The second S level of four bosons on a centre of charge 16, from its neighbours in Z

Four identical spinless bosons of unit mass and charge −1 move around a fixed charge Z = 16. In the continuum and in atomic units, H = Σᵢ(pᵢ²/2 − 16/rᵢ) + Σᵢ<ⱼ 1/rᵢⱼ. The sector S has L = 0 and even parity, with multiplets at E₁ ≤ E₂ ≤ …. Separate calculations give lower bounds on Y = E₁ + E₂ for two other values of the attracting charge Z, and for each two orthonormal trial states whose sums have kinetic energy at most T, ⟨Σ1/rᵢ⟩ at least A and repulsion at most B:
Z | Y ≥ | T | A | B
10 | −303.3465 | 303.3451 | 66.1806 | 55.1168
18 | −1064.7886 | 1064.7861 | 124.1798 | 105.6651
For Z = 16 it's also known that −454.3150 ≤ E₁ ≤ −454.2675.
What do these prove about E₂ at Z = 16, with no new integrals?

Bounds are rounded outwards (lower ones down, upper ones up), with square roots rounded up and Y/Z² down. Gaps come from the printed bounds.

E₂ isn't a minimum over states, but by Ky Fan's principle Y is a minimum over orthonormal pairs (in one component of each multiplet), so each row gives an upper bound T − 16A + B. Shrinking all lengths by s makes that s²T − s(16A − B), whose least value is −(16A − B)²/(4T).
From Z = 10: 16A − B = 1003.7728, so Y ≤ −700.4277 as it stands, and Y ≤ −830.3742 at s ≈ 1.6545.
From Z = 18: 16A − B = 1881.2117, so Y ≤ −816.4256 as it stands, and Y ≤ −830.9080 at s ≈ 0.8834.

Without repulsion the sector begins with 1s⁴ at −512; 1s³2s at −416, so Y ≥ −(29/8)Z² ≥ −928. Gaps below are measured from −830.9080, relative to the 97.0920 between these two.

1. In lengths 1/Z, H/Z² has a unit attracting charge and a positive repulsion of strength 1/Z. So Y/Z² can only rise as Z falls, and Y ≥ (8/9)² × (−1064.7886) ≥ −841.3145, a gap of 11%.
2. A minimum of linear functions of Z is concave, and lies above its chords. As 16 = (1/4)·10 + (3/4)·18, Y ≥ (1/4)(−303.3465) + (3/4)(−1064.7886) ≥ −874.4281, a gap of 45%. Even −(29/8)Z² alone would lose (29/8) × 6 × 2 = 43.5 to this chord, against the 43.5 lost here.
3. Likewise Y/Z² is concave in 1/Z. As 1/16 = (5/32)/10 + (27/32)/18, Y ≥ 256[(5/32)(−3.0334650) + (27/32)(−3.2863846)] ≥ −831.1977, a gap of 0.30%.
4. By the dilation above, √(−Y) is a maximum of the linear functions (ZA − B)/(2√T), so it's convex in Z. Then √(−Y) ≤ (1/4) × 17.416846 + (3/4) × 32.631099, and Y ≥ −831.0269, a gap of 0.12%.
5. Its slope never exceeds the limit √(29/8), so Z = 10 alone gives √(−Y) ≤ 17.416846 + 6 × 1.903944, and Y ≥ −831.7751, a gap of 0.89%.

Thus −831.0269 ≤ Y ≤ −830.9080, by step 4. Subtracting the opposite bounds on E₁ gives −376.7594 ≤ E₂ ≤ −376.5930, and E₂ − E₁ ≥ 77.5081. Uncertified, an interpolation of separate variational energies at Z = 4, 6, 10 and 18 gives Y ≈ −830.9264, and step 4 with those energies as inputs gives −831.0246. So of the gap of 0.1189, about 0.0184 is in the borrowed trial states, 0.0982 in the chord and 0.0023 in the given lower bounds.